Free energy of the spin-½ transverse-field Ising ferromagnet on the triangle-centred kagome lattice at T = 3

The infinite triangle-centred kagome lattice has sites A to E in each cell (x,y). The bonds are A–B, A–C(−1,0), A–E(0,−1), B–C, B–C(−1,0), B–D, B–E, B–E(0,−1), C–D, C–E, C–E(1,−1), D–E and their translates, where a bare letter means cell 0. Each site has Pauli matrices X, Y, Z, and H is the sum of −XᵢXⱼ over bonds and −(1/2) Zᵢ over sites. Bound f = −T ln tr e^(−H/T) per site.

Bounds are rounded outwards (lower ones down, upper ones up). Gaps and their scale Δ come from the printed numbers, and Δ is rounded up.

Cover the lattice with copies of a tile of N sites. The product of their Gibbs states gives Nf ≤ −T ln tr e^(−H_tile/T) + ⟨cut bonds⟩ (Gibbs–Bogoliubov). For a lower bound, put bonds related by H's symmetries in one class, and divide each coupling in the tile by the share of its class that the tiles keep. H is then the mean of that tiling's symmetric images, and as f is concave in H, Nf is at least the scaled tile's free energy.

The tile 1 = A, 2 = B, 3 = C, 4 = D, 5 = E has the trace e^(2.43) + e^(2.42) + e^(1.69) + e^(1.69) + e^(0.61) + … ≈ 57.94, and the cut bonds average zero, so f ≤ −2.4356. Scaling 1–2, 2–4, 3–4, 4–5 by 3/2 and 2–3, 2–5, 3–5 by 2 makes the trace e^(4.06) + e^(4.06) + e^(3.01) + e^(3.01) + e^(1.06) + … ≈ 180.3, so f ≥ −3.1168.

These are the bounds from the most compact tiles found, with times that leave out that search.
N | bonds kept | f ≥ | f ≤ | time
5 | 7 of 12 | −3.1168 | −2.4356 | 0.01 s
10 | 16 of 24 | −2.9790 | −2.4775 | 0.5 s

Now order the sites by y, then x, then letter. Give each a shield, a few earlier sites, and let h be its bonds to earlier sites plus its field. By strong subadditivity, f is at least the mean over sites of ⟨h⟩ − T[S(site and shield) − S(shield)]. Each term alone is at least −T ln λmax(R), where R is e^(−h/T) traced over the site.
A has the earlier neighbours C(−1,0), E(0,−1), and R has eigenvalues 2.028 (×2), 2.491 (×2). Its shield then grows by E(1,−1), E(−1,0).
B has the earlier neighbours A, C(−1,0), E(0,−1), and R has eigenvalues 2.141 (×6), 3.119 (×2). Its shield then grows by E(1,−1).
C has the earlier neighbours B, E(1,−1), and R has eigenvalues 2.028 (×2), 2.491 (×2). Its shield then grows by E(2,−1), E(−1,0).
D has the earlier neighbours C, B, and R has eigenvalues 2.028 (×2), 2.491 (×2). Its shield then grows by E(−1,0), E(2,−1).
E has the earlier neighbours D, C, B, and R has eigenvalues 2.141 (×6), 3.119 (×2). Its shield then grows by E(−1,0).
So −(3/5) ln(2.491 × 3.119 × 2.491 × 2.491 × 3.119) gives f ≥ −3.01. The Markov entropy decomposition instead minimizes that mean over density matrices that agree wherever their images under H's symmetries overlap, with shields grown to k sites. Its gap to the best tiling's f ≤ −2.4775 is given relative to Δ = 0.657, the most that the best lower bound lets f lie below −T ln 2.
k | unknown averages | f ≥ | gap/Δ | time
2 | 33 | −2.8017 | 49% | 0.2 s
3 | 157 | −2.8013 | 49% | 0.3 s
4 | 781 | −2.7360 | 39% | 2 s

These are some uncertified averages in the density matrices that attain those bounds, with a dash where none of them holds the sites.
average | k = 2 | k = 3 | k = 4
⟨XX⟩ on A, B | 0.598 | 0.598 | 0.589
⟨XX⟩ on B, C | 0.676 | 0.676 | 0.657
⟨Z⟩ on A | 0.134 | 0.134 | 0.135
⟨Z⟩ on B | 0.102 | 0.099 | 0.104
⟨XX⟩ on A, E(1,−1) | – | 0.596 | 0.455
⟨XX⟩ on C(−1,0), E(1,−1) | – | 0.675 | 0.647
⟨XX⟩ on E(0,−1), E(1,−1) | – | 0.989 | 0.560
⟨XX⟩ on B, E(1,−1) | 0.990 | 0.990 | 0.574
⟨XX⟩ on B, E(2,−1) | – | 0.989 | 0.977

With translations as the only lattice symmetry, k = 3 gives −2.8328. For comparison, the high-temperature series −T ln 2 − (53/40)T⁻¹ − (8/5)T⁻² − (763/960)T⁻³ is no bound. It is set beside the bounds on f here.
T | k = 3 ≥ | tiles ≤ | series
12 | −8.455 | −8.401 | −8.440
6 | −4.466 | −4.338 | −4.428
3 | −2.802 | −2.477 | −2.728
3/2 | −2.446 | −1.836 | −2.870
3/4 | −2.430 | −1.704 | −7.015